Relaxation rate of a facilitated spin chain with a softened constraint

In equilibrium the sites of an infinite chain independently hold 0 or 1, with probabilities 1/5 and 4/5. Site i is redrawn at rate 1 if all of {i + 1, i + 3} are 1, and at rate 1/20 otherwise. Bound the generator's gap Δ.

All bounds are rounded outwards (lower ones down, upper ones up). The percentage width comes from the printed bounds, as does the percentage after “at least”, which is rounded down.

Minus the generator is H = Σhᵢ, where hᵢ = g(1 − average over site i), and the rate g depends on the context, which is written with a dot for that site. Comparison with independent sites gives Δ ≥ 1/20.

On 2 free sites (in parentheses) between fixed ones, the nonzero blocks of H are
(00,01,10,11)000 (and 2 more with this spectrum): [[8,−4,−4,0], [−1,5,0,−4], [−1,0,5,−4], [0,−1,−1,2]]/100, eigenvalues 0, 1/20 (×2), 1/10
(00,01,10,11)010 (and 2 more with this spectrum): [[8,−4,−4,0], [−1,81,0,−80], [−1,0,5,−4], [0,−20,−1,21]]/100, characteristic polynomial x(20x − 1)(2000x² − 2200x + 181), eigenvalues 0, 1/20, 0.0896, 1.01
(00,01,10,11)101: [[84,−80,−4,0], [−20,24,0,−4], [−1,0,81,−80], [0,−1,−20,21]]/100, eigenvalues 0, 1/20, 1, 21/20
(00,01,10,11)111: [[84,−80,−4,0], [−20,100,0,−80], [−1,0,81,−80], [0,−20,−20,40]]/100, characteristic polynomial x(x − 1)(100x² − 205x + 86), eigenvalues 0, (41 − √305)/40, 1, (41 + √305)/40

On 3 free sites, the slowest blocks of H are
(000,001,010,011,100,101,110,111)000 (and 1 more with this spectrum): [[12,−4,−4,0,−4,0,0,0], [−1,9,0,−4,0,−4,0,0], [−1,0,9,−4,0,0,−4,0], [0,−1,−1,6,0,0,0,−4], [−1,0,0,0,9,−4,−4,0], [0,−1,0,0,−1,6,0,−4], [0,0,−1,0,−1,0,6,−4], [0,0,0,−1,0,−1,−1,3]]/100, eigenvalues 0, 1/20 (×3), 1/10 (×3), 3/20
(000,001,010,011,100,101,110,111)010 (and 2 more with this spectrum): [[12,−4,−4,0,−4,0,0,0], [−1,85,0,−80,0,−4,0,0], [−1,0,9,−4,0,0,−4,0], [0,−20,−1,25,0,0,0,−4], [−1,0,0,0,9,−4,−4,0], [0,−1,0,0,−1,82,0,−80], [0,0,−1,0,−1,0,6,−4], [0,0,0,−1,0,−20,−1,22]]/100, characteristic polynomial x(20x − 1)²(10x − 1)(2000x² − 2200x + 181)(250x² − 300x + 37), eigenvalues 0, 1/20 (×2), 0.0896, 1/10, (30 − √530)/50, …

Upper bounds. A test function Σₓe^(ikx)uₓ gives Δ ≤ f/S, its Dirichlet form over its variance, per site. Below, [w] is 1 where the string w occurs and 0 elsewhere. For u = [000] at k = 0, f sums probability × rate × |change|² over one direction of each move that contributes: 00(1→0)00 4/3125 × 1/100 × 9; 00(1→0)01 16/3125 × 1/100 × 4; 00(1→0)100 16/15625 × 1/100 × 1; 00(1→0)101 64/15625 × 1/5 × 1; 00(1→0)110 64/15625 × 1/100 × 1; 00(1→0)111 256/15625 × 1/5 × 1; 10(1→0)00 16/3125 × 1/100 × 4; 10(1→0)01 64/3125 × 1/100 × 1; 1(1→0)00 16/625 × 1/100 × 1. S is the Fourier sum of the covariances at all distances, and both come from unrounded values. The best few distinct bounds from each length of string, with k the best multiple of π/2 or π/3 for each u:
u | mean | covariance at distance 0, 1, … | k | S | f | Δ ≤
[0] | 1/5 | 4/25 | 0 | 4/25 | 329/3125 | 329/500
[00] | 1/25 | 24/625, 4/625 | 0 | 32/625 | 364/15625 | 91/200
[10] | 4/25 | 84/625, −16/625 | π | 116/625 | 0.0884 | 0.477
[000] | 1/125 | 124/15625, 24/15625, 4/15625 | 0 | 36/3125 | 401/78125 | 401/900
[100] | 4/125 | 484/15625, −16/15625, −16/15625 | π/2 | 516/15625 | 1449/78125 | 483/860
[0000] | 1/625 | 0.00160, 0.000317, 24/390625, 4/390625 | 0 | 928/390625 | 2192/1953125 | 137/290
[00000] | 1/3125 | 0.000320, 0.0000639, 0.0000127, 2.46×10⁻⁶, … | 0 | 0.0004788 | 0.0002437 | 0.509
[000000] | 1/15625 | 0.0000640, 0.0000128, 2.56×10⁻⁶, 5.08×10⁻⁷, … | 0 | 23424/244140625 | 0.0000525697024 | 263/480
Optimizing u on 2, 3, 7, 9 sites (2, 4, 64, 256 parameters, 0.6 s) gives Δ ≤ 0.439, 0.376, 0.269, 0.256.

Lower bounds. Let εₘ be the least nonzero level of m consecutive terms with the worst fixed boundary. Terms more than 3 apart commute, so their products are ≥ 0, and ‖h‖ ≤ 1. Squaring the block and adding its translates, as Knabe did, then gives Δ ≥ (mεₘ − 3²)/(m − 3), which no length below makes positive. More flexibly, a semidefinite program makes Σᵢⱼhᵢhⱼ/(m − |i − j|) − γΣhᵢ/m + Y⊗1 − 1⊗Y ≥ 0 on the block, where Y acts on the excited states of m − 1 terms, within each class of strings that they connect. Over all translates Y cancels and only distant products are missing, so H² ≥ γH and Δ ≥ γ.
m | largest matrix | εₘ ≥ | that boundary | unknowns in Y | γ | seconds
4 | 16 | 1/20 | …000 | 224 | 0.0475 | 0.09
5 | 32 | 1/20 | …000 | 960 | 0.113 | 0.6
6 | 64 | 1/20 | …000 | 3968 | 0.115 | 14
7 | 128 | 0.049999 | …000 | – | not run | 0.07
8 | 256 | 0.049999 | …000 | – | not run | 0.3

What mattered at m = 5. Each version of that inequality is limited by a worst block state (uncertified), whose products at distance 0, 1, … add up to about the best γ, in units of its energy. With Y = 0 it has 49, 22, 2, 21, 6% of its energy on successive terms, whereas Y forces equal shares.
version | % of its energy in the leading contexts | products by distance | γ
Y = 0 | ·111: 77, ·101: 7, ·011: 6, ·110: 4, the rest: 6 | 0.852, −0.328, 0.039, −0.646, 0.049 | none
no products beyond distance 3 | ·111: 62, ·110: 12, ·011: 8, ·101: 7, the rest: 11 | 0.7077, −0.2831, 0.0392, −0.4052 | 0.0585
full | ·110: 57, ·010: 15, ·100: 14, ·111: 6, the rest: 8 | 0.115, −0.025, 0.002, 0.016, 0.005 | 0.113

So 0.115 ≤ Δ ≤ 0.256, a width of 55% of the upper bound. The level ε₈ ≤ 0.050001, with ≈0, ≈0, ≈0, ≈0, ≈0, 28.6, 28.6, 42.8% of its energy on successive terms (averaged over its degenerate states), lies at least 56% below Δ: the ends put it inside the bulk gap.